Ground-state energy of soft matter in 8 dimensions with the flat-topped repulsion exp(−(r/1.04)⁴)

Identical classical particles lie in 8 dimensions at mean density 1, with the pair energy v(r) = exp(−(r/1.04)⁴). They may coincide. Bound e₀, the infimum of the energy per particle e over all periodic configurations, with any cell and any number of particles in it.

Bounds are rounded outwards (lower ones down, upper ones up). Unless stated otherwise, gaps come from the printed bounds, and shares of the gap are rounded so that they add up.

Poisson summation gives, for any smooth and rapidly falling radial h,
e = [ĥ(0) − h(0)]/2 + ½ Σ n (v − h)(r) + ½ Σ m ĥ(k),
where n is the mean number of partners at distance r, m ≥ 0 is the Bragg intensity at |k| > 0 (1 for each reciprocal vector of a lattice), and transforms use exp(−2πik·x). The first term is Cohn and Kumar's bound if h ≤ v and ĥ ≥ 0. Numerically v̂(0) = 11.11, and v̂ dips to −0.041 at k = 1.18, so h = v isn't allowed. The E₈ crystal has its first Bragg shell at 1.414, and putting that at the dip would take (1.414/1.18)⁸ = 4.3 particles per site.

The best trial crystal from a wider scan, and four of its rivals, with each pair on a site costing v(0) = 1. Both v and e use the unrounded r, and e covers all shells, with the tail bounded.
crystal | per site | first three r (n) on other sites | v(r) | e, at most
E₈ | 3 | 1.622 (720), 2.294 (6480), 2.81 (20160) | 0.00268, 5.2×10⁻¹¹, <10⁻¹² | 1.9645
E₈ | 4 | 1.682 (960), 2.378 (8640), 2.913 (26880) | 0.00107, 1.3×10⁻¹², <10⁻¹² | 2.0145
E₈ | 5 | 1.729 (1200), 2.446 (10800), 2.995 (33600) | 0.000478, <10⁻¹², <10⁻¹² | 2.287
E₈ | 2 | 1.542 (480), 2.181 (4320), 2.671 (13440) | 0.00794, 4.0×10⁻⁹, <10⁻¹² | 2.407
E₈ | 6 | 1.769 (1440), 2.502 (12960), 3.064 (40320) | 0.000230, <10⁻¹², <10⁻¹² | 2.666
Thick alternating slabs of two crystals do better: E₈ with 4 per site (volume 0.9 per particle, e ≤ 2.2308) and E₈ with 3 per site (volume 1.02 per particle, e ≤ 1.9093). The lever rule gives them 1/6 and 5/6 of the particles, so e₀ ≤ 1.9629.

A certificate of degree 3. With x = 0.8πr² and y = πk²/0.8, the transform takes x, x², x³ times e⁻ˣ to 4 − y, 20 − 10y + y², 120 − 90y + 18y² − y³ times 0.8^(−4) e⁻ʸ. So
h = (0.9963 + 0.04492x + 0.1535x² − 0.02167x³) e⁻ˣ has
ĥ = 0.8^(−4) (1.64558 + 0.37038y − 0.23656y² + 0.02167y³) e⁻ʸ.
Interval arithmetic proves h ≤ v and ĥ ≥ 0. It's nearly tight at r = 0 (v = 1.000, h = 0.9963), r = 1.7 (v = 0.0007932, h = 0.0007827) and k = 1.28 (ĥ = 3.0×10⁻⁵). With ĥ(0) = 4.0175 it gives e₀ ≥ 1.51.

Higher degrees, verified in the same way, with the best of five widths. Gaps are relative to the upper bound. The shells (uncertified) are the first with a weight over 0.001 in the relaxed optimum, the cheapest n, m ≥ 0 that obey Poisson's formula to that degree. No configuration need have them.
degree | x/πr² | r (n) | k (m) | lower bound | gap | seconds (for that width)
3 | 0.8 | 0 (2.05), 1.696 (1176) | 1.282 (381) | 1.526 | 22% | 0.04
7 | 0.8 | 0 (2.32), 1.659 (890), 2.438 (1.37×10⁴) | 1.228 (266), 1.796 (3782) | 1.847 | 5.9% | 0.04
15 | 1 | 0 (2.32), 1.644 (802), 2.332 (7610) | 1.218 (242), 1.727 (2265) | 1.9380 | 1.3% | 0.08
27 | 0.8 | 0 (2.32), 1.643 (797), 2.324 (7186) | 1.217 (240), 1.722 (2165) | 1.9442 | 0.95% | 0.1
41 | 1 | 0 (2.32), 1.643 (797), 2.324 (7170) | 1.217 (240), 1.721 (2160) | 1.9444 | 0.94% | 0.2
So 1.9444 ≤ e₀ ≤ 1.9629.

The gap, from unrounded values, shell by shell in the best trial state (within a slab, m is multiplied by its density):
crystal, per site | shell | n or m | share of gap
E₈, 4 | r = 0 | 3 | under 0.1%
E₈, 4 | r = 1.66 | 960 | 7.1%
E₈, 4 | k = 1.205 | 267 | 3.3%
E₈, 4 | k = 1.704 | 2400 | 1.1%
E₈, 3 | r = 0 | 2 | under 0.1%
E₈, 3 | r = 1.626 | 720 | 33.6%
E₈, 3 | k = 1.23 | 235 | 12.0%
E₈, 3 | k = 1.739 | 2118 | 3.7%
The density difference between the slabs, which is intensity near k = 0, supplies 29.0%. Farther shells supply 10.2%.

The last h also proves e₀ ≥ 2.4444ρ − 0.5 at every density ρ. If no two particles are closer than r₀, h ≤ v is only needed beyond it, and degree 41 gives e ≥ 1.9499 for r₀ = 0.05 and e ≥ 1.9665 for r₀ = 0.1. So no configuration that keeps all particles 0.1 apart can reach e₀.